Barta's bound for the XXZ model on a ring of 13 with third-neighbour bonds

For 13 spins 1/2, H = Σ (−SᵢˣSⱼˣ − SᵢʸSⱼʸ − 0.5 SᵢᶻSⱼᶻ) over 26 bonds: the path 1–2–…–13, 1–4, 1–11, 1–13, 2–5, 2–12, 3–6, 3–13, 4–7, 5–8, 6–9, 7–10, 8–11, 9–12, 10–13. Bound the lowest energy E with total Sᶻ = 1/2, and the step from E to the lowest energy with Sᶻ = 3/2.

Bounds are rounded outwards (lower ones down, upper ones up) unless marked “about”, and the stars' minima are rounded down. Errors and the step's range come from the printed bounds.

Every exchange element is −1/2, though the graph has odd loops, so E ≥ min Hψ/ψ for any ψ > 0 on the 1716 configurations with 6 spins down. If a counts antiparallel bonds, ψ = 1 has Hψ/ψ = −3.25 − 0.25a. As a is at most 22 and averages 26×2×6×7/(13×12) = 14, −8.75 ≤ E ≤ −6.750.

Take ψ = tᵃ with t = 1.05. Exchanging an antiparallel bond's spins adds −½t^(the change in a) to the diagonal energy. The worst configuration at each a:
a | configurations | down spins of the worst | Hψ/ψ
22 | 13 | {1,3,5,7,9,11} | 2.25 − ½(2 + 4t⁻² + 6t⁻⁴ + 10t⁻⁶) ≥ −6.764
20 | 26 | {1,2,4,6,8,10} | 1.75 − ½(2t² + 1 + 3t⁻² + 9t⁻⁴ + 5t⁻⁶) ≥ −6.781
18 | 104 | {1,2,3,6,8,10} | 1.25 − ½(t⁴ + t² + 3 + 5t⁻² + 8t⁻⁴) ≥ −6.968
16 | 351 | {1,2,3,7,8,9} | 0.75 − ½(4t² + 6 + 6t⁻²) ≥ −7.177
14 | 663 | {1,2,4,5,9,10} | 0.25 − ½(8t² + 6) ≥ −7.160
12 | 442 | {1,2,5,6,8,11} | −0.25 − ½(3t⁴ + 6t² + 3) ≥ −6.881
10 | 104 | {1,2,4,5,8,11} | −0.75 − ½(2t⁶ + 2t⁴ + 6t²) ≥ −6.614
8 | 13 | {1…6} | −1.25 − ½(2t⁶ + 4t⁴ + 2t²) ≥ −6.124
So E ≥ −7.177. Raising t worsens the row a = 14, and lowering it a = 16. Numerically, those values of a hold 39% and 26% of the true state's weight.

For comparison, a star of d bonds with Sᶻ = m has its lowest level at −Δ/4 − ½√((d+1)²/4 + (Δ² − 1)m²) if |m| ≤ (d − 1)/2, where Δ = −0.5 is the zz coupling. Its polarized states, at Δd/4, lie higher. H is half the sum of the stars of 4 bonds around every site, with the minima 0.125 − ½√(2.5² − 0.75×0.5²), so E ≥ ½(−13×1.107) = −7.1955.

The eigenvector certifies −6.83365 ≤ E ≤ −6.83364. Barta's and Rayleigh's bounds, each optimized, with parameters counted after symmetry and errors relative to that upper end:
  tᵃ (1 parameter): −7.175 (5.0%) and −6.821 (0.18%)
  a factor per bond and site (2 parameters): −7.124 (4.2%) and −6.821 (0.18%)
  + pairs at distance 2 (5 parameters): −6.871 (0.55%) and −6.83349 (0.0022%)
  + all pairs (5 parameters): −6.871 (0.55%) and −6.83349 (0.0022%)
Rayleigh's best t is about 1.055, and at its unrounded value Barta's bound is about −7.21.

With 5 spins down, such functions give [−6.691, −6.65736]. So by them alone the step lies between −6.691 + 6.83349 = 0.14249 and −6.65736 + 6.871 = 0.21364. That sector's eigenvector certifies [−6.65746, −6.65745], and the two eigenvectors narrow the difference to [0.17618, 0.1762].